Sharing the kinetic energy among the terms of the potential −0.5/r^(3/2) + 2 ln r + r

In the continuum in three dimensions, H = −∇² + V(r) (ħ = 1, mass ½), with V(r) = −0.5/r^(3/2) + 2 ln r + r. Bound the lowest level E for ℓ = 0, ℓ = 1 and ℓ = 3 by splitting H into three one-term problems. Errors, in brackets, are relative to the kinetic energy.

Bounds are rounded outwards (lower ones down, upper ones up), and the scaled levels ε are rounded down. Errors come from the printed numbers.

Give each term a share x of T = −∇². The lowest level of a sum is at least the sum of the lowest levels, which by scaling are 0.0625ε/x³ for −0.5/r^(3/2), 2[ε − ½ ln(2/x)] for 2 ln r and x^(1/3) ε for r. Each ε is the level for coefficients of unit size. It depends on λ, where the centrifugal term is (λ² − ¼)/r². Validated node counts bound ε from below. The best shares make ⟨T⟩ equal in the pieces' own ground states. Next, λ²/r² can have its own shares y, so that a piece's kinetic part is proportional to x(−d²/dr² − 1/(4r²)) + yλ²/r², and its own λ is λ√(y/x). The best y make the pieces agree on ⟨1/r²⟩ too. Moments are uncertified, as is a piece's slack, which is its energy in the true state minus its lowest level. Errors are measured from the middle of the true level's interval.

For ℓ = 0, λ = 0.5, and the true level has 1.68523 < E < 1.68524, ⟨T⟩ ≈ 2.31 and ⟨1/r²⟩ ≈ 4.24. With ε = −0.29863, 1.04433 and 2.3381, equal shares give −0.504 + 0.297 + 1.621, or E ≥ 1.41 (12%), and ⟨T⟩ ≈ 4.54, 3.00 and 1.62. Shares 0.392, 0.42 and 0.188 give −0.310 + 0.528 + 1.339, or E ≥ 1.55 (5.9%), with ⟨T⟩ ≈ 2.37, 2.38 and 2.37, and ⟨1/r²⟩ ≈ 5.72, 3.87 and 3.43. With both kinds of share:
term | x | y | own λ | ε | level | ⟨1/r²⟩ | share of slack
−0.5/r^(3/2) | 0.2 | 0.572 | 0.84558 | −0.0371849 | −0.2905 | 4.36 | 65%
2 ln r | 0.53 | 0.316 | 0.38608 | 0.947233 | 0.5664 | 4.37 | 6%
r | 0.27 | 0.112 | 0.32203 | 2.13357 | 1.3790 | 4.37 | 29%
This sums to E ≥ 1.654 (1.4%), so y removes 77% of the error. The radial function exp(−½r/b) has ⟨H⟩ ≈ 0.25/b² − 0.221557/b^(3/2) + 1.84557 + 2 ln b + 3b. At b = 0.324 that is 2.3815 − 1.2013 − 0.4085 + 0.9720, so E ≤ 1.744 (2.5%). The radial function exp(−½(r/b)^1.3) has ⟨H⟩ ≈ 0.588991/b² − 0.397473/b^(3/2) + 0.929546 + 2 ln b + 1.83394b. At b = 0.507 that is 2.29136 − 1.10102 − 0.42894 + 0.92981, so E ≤ 1.6913 (0.26%).

For ℓ = 1, λ = 1.5, and the true level has 4.2672986 < E < 4.2672987, ⟨T⟩ ≈ 2.07 and ⟨1/r²⟩ ≈ 0.615. With ε = −0.00265371, 1.64114 and 3.36125, equal shares give −0.004 + 1.491 + 2.331, or E ≥ 3.81 (22%), and ⟨T⟩ ≈ 0.0403, 3.00 and 2.33. Shares 0.124, 0.481 and 0.395 give −0.0870 + 1.8572 + 2.4662, or E ≥ 4.236 (1.5%), with ⟨T⟩ ≈ 2.10, 2.08 and 2.08, and ⟨1/r²⟩ ≈ 0.762, 0.624 and 0.584. With both kinds of share:
term | x | y | own λ | ε | level | ⟨1/r²⟩
−0.5/r^(3/2) | 0.035 | 0.157 | 3.1769 | −0.0000547764 | −0.07985 | 0.611
2 ln r | 0.47 | 0.491 | 1.5331 | 1.65596 | 1.86375 | 0.616
r | 0.495 | 0.352 | 1.2649 | 3.13594 | 2.48067 | 0.616
This sums to E ≥ 4.2645 (0.14%), so y removes 91% of the error. The radial function r exp(−½(r/b)^1.5) has ⟨H⟩ ≈ 1.2148335/b² − 0.21428571/b^(3/2) + 1.39538353 + 2 ln b + 2.159704b. At b = 0.767 that is 2.0650284 − 0.3190070 + 0.8648466 + 1.6564930, so E ≤ 4.267361 (0.0030%).

For ℓ = 3, λ = 3.5, and the true level has 7.1001869 < E < 7.1001870, ⟨T⟩ ≈ 2.48 and ⟨1/r²⟩ ≈ 0.165. With ε = −0.000032362, 2.28414 and 5.05092, equal shares give −0.00005 + 2.777 + 3.502, or E ≥ 6.27 (33%), and ⟨T⟩ ≈ 0.000491, 3.00 and 3.50. Shares 0.0395, 0.403 and 0.5575 give −0.03282 + 2.96631 + 4.15705, or E ≥ 7.0905 (0.39%), with ⟨T⟩ ≈ 2.49, 2.48 and 2.49, and ⟨1/r²⟩ ≈ 0.185, 0.168 and 0.162. With both kinds of share:
term | x | y | own λ | ε | level | ⟨1/r²⟩
−0.5/r^(3/2) | 0.0087 | 0.0445 | 7.9157 | −0.000000330209 | −0.03134088 | 0.165
2 ln r | 0.34 | 0.417 | 3.8761 | 2.36964 | 2.96732316 | 0.165
r | 0.6513 | 0.5385 | 3.1825 | 4.80338 | 4.16364766 | 0.165
This sums to E ≥ 7.09962 (0.023%), so y removes 94% of the error. The radial function r³ exp(−½(r/b)^1.6) has ⟨H⟩ ≈ 2.2995742/b² − 0.11819298/b^(3/2) + 2.0446331 + 2 ln b + 2.8830788b. At b = 0.963 that is 2.4796755 − 0.1250697 + 1.9692294 + 2.7764049, so E ≤ 7.100241 (0.0022%).